Quantum bond vibrations in a C₂₀H₁₄ skeleton with one six-membered ring, two seven-membered rings and one eight-membered ring

In a Su–Schrieffer–Heeger model without Coulomb terms, 20 π electrons in all, each of spin ½, move on 20 carbon atoms, bonded along 1–2–3–4–5–6–7–1, 4–20–19–18–17–13–14–15–16–11–12–13, 5–12, 6–8–9–10–11. The one-electron matrix h has −t on each of the 23 bonds, and each t is the coordinate of its own untruncated oscillator, with the potential (t − 1)²/κ and the quantum ω. In units of an unstrained bond's hopping, κ = 0.8 and ω = 0.1. Enclose the ground energy E, counted from the free oscillators' zero-point energy.

Bounds are rounded outwards (lower ones down, upper ones up), and both terms of a bond's energy are rounded so as to lower it. The tables' gaps come from the printed numbers.

At t = 1, det(x + h) = x(x¹⁹ − 23x¹⁷ + 221x¹⁵ − 1159x¹³ − 4x¹² + 3631x¹¹ + 50x¹⁰ − 6977x⁹ − 238x⁸ + 8097x⁷ + 540x⁶ − 5329x⁵ − 594x⁴ + 1704x³ + 278x² − 167x − 32). The occupied Hückel levels are −2.488, −2.072, −1.880, −1.542, −1.534, −1.392, −1.136, −0.974, −0.405, 0, which before rounding give −26.850. A Lewis structure that doubles 1–7, 2–3, 4–20, 5–12, 6–8, 9–10, 11–16, 13–17, 14–15, 18–19, at t = 1.8, gives E ≤ −10·2.8 = −28.

At any geometry the electrons' energy is at least −tr|X|, with X = h − μ, and tr|X| ≤ tr(A + XA⁻¹X)/2 for every matrix A > 0. That is quadratic in the t's, so H lies above a set of softened harmonic oscillators. For μ = 0 and a diagonal A, each atom adds −A/2. A bond gains −ct², with c the mean of 1/A on its two atoms, and its ground energy is −c/(1 − κc) + (ω/2)(√(1 − κc) − 1).
A = 2.3, as in McClelland's bound, gives E ≥ −20·1.15 − 23(0.6667 + 0.0097) = −38.5572. Better, take A = 2.2 on the 14 atoms with two bonds and 2.6 on the six atoms with three bonds:
ten bonds of type 2–2: c = 5/11, 1 − κc = 7/11, energy −0.7143 − 0.0102
eight bonds of type 2–3: c = 60/143, 1 − κc = 95/143, energy −0.6316 − 0.0093
five bonds of type 3–3: c = 5/13, 1 − κc = 9/13, energy −0.5556 − 0.0084
So E ≥ −(14·2.2 + 6·2.6)/2 − 10·0.7245 − 8·0.6409 − 5·0.564 = −38.3922.

From above, relaxing the bonds to t = 1 + κp, with p the bond order, moves the levels to −3.56, −3.05, −2.77, −2.35, −2.21, −2.03, −1.71, −1.45, −0.82, −0.13, at an elastic cost of 6.761. From the unrounded levels, that determinant gives E ≤ −33.394, and mixing in states with one phonon and one electron–hole pair gives E ≤ −33.482 (30 ms). The unrounded levels' HOMO–LUMO gap goes from 0.205 to 0.608. The tables give upper minus lower bound relative to the upper bound's gain over Hückel, here 6.632. The choice A = |X|, with μ at the Fermi level, makes the inequality exact at one geometry. At the relaxed one its diagonal is 1.96, 1.92, 1.93, 2.16, 2.08, 2.23, 1.90, 1.81, 2.00, 1.85, 2.27, 2.17, 2.26, 1.94, 2.03, 1.94, 1.89, 1.97, 1.92, 1.93. The first two rows are worked above, and the last bound is a separate certificate with a full matrix A.
A | E ≥ | gap
a number | −38.5572 | 77%
by number of bonds | −38.3922 | 74%
|X| with every t ≈ 1.46 | no bound: the oscillators are unstable | undefined
|X| at the relaxed geometry | no bound: the oscillators are unstable | undefined
optimized (30 ms) | −33.899 | 6.3%

The optimized A leaves frequencies of 0.28 to 0.83 times ω. Against the determinant it loses 0.505, 9.7% of that in the potential's minimum and 90.3% in zero-point energy, while the phonon admixture gains 0.088. Uncertified:
bonds | Hückel p | relaxed t | mean t in the lower bound
1–2 | 0.58 | 1.35 | 1.40
1–7 | 0.71 | 1.67 | 1.61
2–3 | 0.68 | 1.65 | 1.59
3–4 | 0.56 | 1.35 | 1.41
4–5 | 0.48 | 1.55 | 1.43
4–20 | 0.51 | 1.30 | 1.36
5–6 | 0.53 | 1.37 | 1.40
5–12 | 0.48 | 1.25 | 1.33
6–7 | 0.50 | 1.31 | 1.36
6–8 | 0.55 | 1.56 | 1.49
8–9 | 0.65 | 1.39 | 1.46
9–10 | 0.66 | 1.64 | 1.58
10–11 | 0.53 | 1.32 | 1.36
11–12 | 0.52 | 1.48 | 1.43
11–16 | 0.56 | 1.47 | 1.46
12–13 | 0.51 | 1.47 | 1.43
13–14 | 0.64 | 1.52 | 1.50
13–17 | 0.45 | 1.25 | 1.31
14–15 | 0.63 | 1.51 | 1.51
15–16 | 0.70 | 1.55 | 1.54
17–18 | 0.75 | 1.70 | 1.64
18–19 | 0.53 | 1.29 | 1.36
19–20 | 0.72 | 1.68 | 1.62

one change | range of relaxed t | E ≥, relaxed A | E ≥, optimized A | E ≤ | gap
ω = 0.03 | as above | unstable | −33.563 | −33.422 | 2.1%
ω = 0.3 | as above | unstable | −34.720 | −33.627 | 16%
ω = 0.5 | as above | unstable | −35.440 | −33.748 | 25%
ω = 1 | as above | unstable | −37.036 | −33.986 | 43%
κ = 0.1 | 1.04 to 1.08 | −27.752 | −27.746 | −27.669 | 9.4%
κ = 0.2 | 1.08 to 1.16 | −28.652 | −28.632 | −28.489 | 8.7%
κ = 0.3 | 1.12 to 1.24 | −29.551 | −29.513 | −29.310 | 8.3%
κ = 1.2 | 1.34 to 2.09 | unstable | −37.439 | −36.931 | 5.0%
κ = 1.5 | 1.40 to 2.38 | unstable | −40.132 | −39.572 | 4.4%